The two lowest ⁴P° levels of Ar¹⁵⁺, by Lehmann's method

Ar¹⁵⁺ has three electrons around a clamped point nucleus of charge Z = 18. In the continuum, H = Σᵢ(pᵢ²/2 − 18/rᵢ) + Σᵢ<ⱼ 1/rᵢⱼ hartree. The sector ⁴P° has spin 3/2, L = 1 and odd parity, with multiplets at E₁ ≤ E₂ ≤ …. Enclose E₁ and E₂.

Bounds and ranges are rounded outwards (lower ends down, upper ends up), with c and η rounded up. Gaps and the last table's ranges come from the printed numbers.

For a large nuclear charge Z, first-order perturbation theory gives:
order as Z → ∞ | configuration | energy | at Z = 18
1 | 1s2s2p | −(3/4)Z² + 0.5465Z | −233.16
2 | 96.3% 1s2s3p, 2.5% 1s2p3d and 1.2% 1s2p3s | −(49/72)Z² + 0.3772Z | −213.71
3 | 96.9% 1s2p3s, 2.4% 1s2p3d and 0.7% 1s2s3p | −(49/72)Z² + 0.4026Z | −213.25

Lehmann's method needs a proved count of the ⁴P° levels below some ρ. Bazley's inequality 1/r₁₂ ≥ P(P r₁₂ P)⁻¹P gives solvable Hamiltonians below H, where P projects on pairs from a set of hydrogenic and compact Slater-type orbitals. All omitted orbitals of each l are lowered to the first of them (marked ≥) and feel no repulsion, so the lowest state that uses one is infinitely degenerate, and caps every bound.
orbitals | states | cap (core + omitted orbitals) | E₁ ≥ | E₂ ≥ | E₃ ≥
no repulsion | – | – | −243 | −220.5 | −220.5
1s–3s, 2p–3p, 3d | 16 | ³S + ≥4p at −209.644 | −234.401 | −214.709 | −214.298
1s–3s, 2p–3p, 3d + 2 compact | 42 | ³S + ≥4p at −209.365 | −233.727 | −214.205 | −213.808
1s–3s, 2p–3p, 3d + 9 compact | 320 | ³S + ≥4p at −209.303 | −233.453 | −213.947 | −213.511
1s–3s, 2p–3p, 3d + 25 compact | 2852 | ³S + ≥4p at −209.294 | −233.421 | −213.902 | −213.456
1s–4s, 2p–4p, 3d–4d + 25 compact | 3825 | ³S + ≥5p at −205.649 | −233.421 | −213.901 | −213.455

From above, 450 Gaussians exp(−Σ aᵢⱼ rᵢ·rⱼ) times one component of a vector u, with u linear in the rᵢ, projected on ⁴P°, give E₁ ≤ −233.407267 and E₂ ≤ −213.8929. E₁ and E₂ are at least 19 apart; E₂ and E₃ are at least 0.43 apart. So exactly two levels lie below ρ = −213.455.

If (H − x)(H − ρ)/(H + c) is negative on a j-dimensional trial space, with H + c > 0, at least j levels lie between x and ρ. For normalized Ritz vectors ψᵢ with values Uᵢ, the inverse is needed only on Rᵢ = (H − Uᵢ)ψᵢ, and only from above (Goerisch). Split H into kinetic and potential energy, T + V. In this sector H ≥ −233.421, so a dilation gives 0.77T + V ≥ −233.421/0.77. Hence H + c ≥ 0.23(T + 40) for c = 312.4 ≥ 0.23 × 40 + 233.421/0.77. Heat kernels then give a matrix η ≥ ⟨Rᵢ,(T + 40)⁻¹Rⱼ⟩. As (ρ + c)/0.23 ≤ 431, level i loses about 431ηᵢᵢ/(ρ − Uᵢ) while that is well below the spacings. Otherwise a higher vector's loss can drag down the levels beneath it. The proved bounds solve the whole 2×2 problem, in ball arithmetic.
10 Gaussians (0.6 s): U = −232.865, −213.221. The last isn't below ρ, so this count gives no lower bound.
30 Gaussians (1.8 s):
  U₁ = −233.373, ‖R₁‖² = 5530, η₁₁ = 0.0307, proved E₁ ≥ −243.34
  U₂ = −213.824, ‖R₂‖² = 5610, η₂₂ = 0.0361, proved E₂ ≥ −234.0
80 Gaussians (5.0 s):
  U₁ = −233.4044, ‖R₁‖² = 1880, loss ≈ 431 × 0.00286/19.9 = 0.062, proved E₁ ≥ −233.4661
  U₂ = −213.887, ‖R₂‖² = 1930, loss ≈ 431 × 0.00478/0.432 = 4.8, proved E₂ ≥ −218.42
200 Gaussians (21 s):
  U₁ = −233.40713, ‖R₁‖² = 461, loss ≈ 431 × 1.62×10⁻⁴/20.0 = 0.0035, proved E₁ ≥ −233.41061
  U₂ = −213.892, ‖R₂‖² = 463, loss ≈ 431 × 2.61×10⁻⁴/0.437 = 0.26, proved E₂ ≥ −214.148
450 Gaussians (94 s):
  U₁ = −233.407267, ‖R₁‖² = 190, loss ≈ 431 × 2.08×10⁻⁵/20.0 = 4.5×10⁻⁴, proved E₁ ≥ −233.407716
  U₂ = −213.8929, ‖R₂‖² = 191, loss ≈ 431 × 3.01×10⁻⁵/0.438 = 0.030, proved E₂ ≥ −213.9225

Lower bounds with 450 Gaussians, and gaps relative to binding energies of about 34.2 and 14.7:
method | E₁ | E₂
comparison Hamiltonian | −233.421 (0.040%) | −213.901 (0.055%)
Lehmann without the weight 1/(H + c) | −651 (1200%) | −243.0 (198%)
one vector, ρ = the next comparison level | −233.407724 (0.0013%) | −213.9225 (0.20%)
one vector, ρ = the bound just proved for the level above | −233.407724 (0.0013%) | −213.9225 (0.20%)
both vectors together | −233.407716 (0.0013%) | −213.9225 (0.20%)
For E₁, moving ρ from −213.901 to −213.455 by including the higher vector hardly changes the gap.

The ⁴P° continuum starts at the lowest ³S level of Ar¹⁶⁺, which a separate calculation puts in [−199.16502, −199.16497]. The best enclosures follow, with each binding energy also written as 128/ν². The last two columns are the trial states', and uncertified.
i | Eᵢ | Eᵢ − E₁ | binding | ν | ⟨Σrᵢ⟩ | repulsion
1 | [−233.407716, −233.407267] | 0 | [34.24224, 34.24275] | [1.933395, 1.933410] | 0.728 | 9.347
2 | [−213.901, −213.8929] | [19.5062, 19.5149] | [14.7278, 14.7361] | [2.94722, 2.94806] | 1.18 | 6.423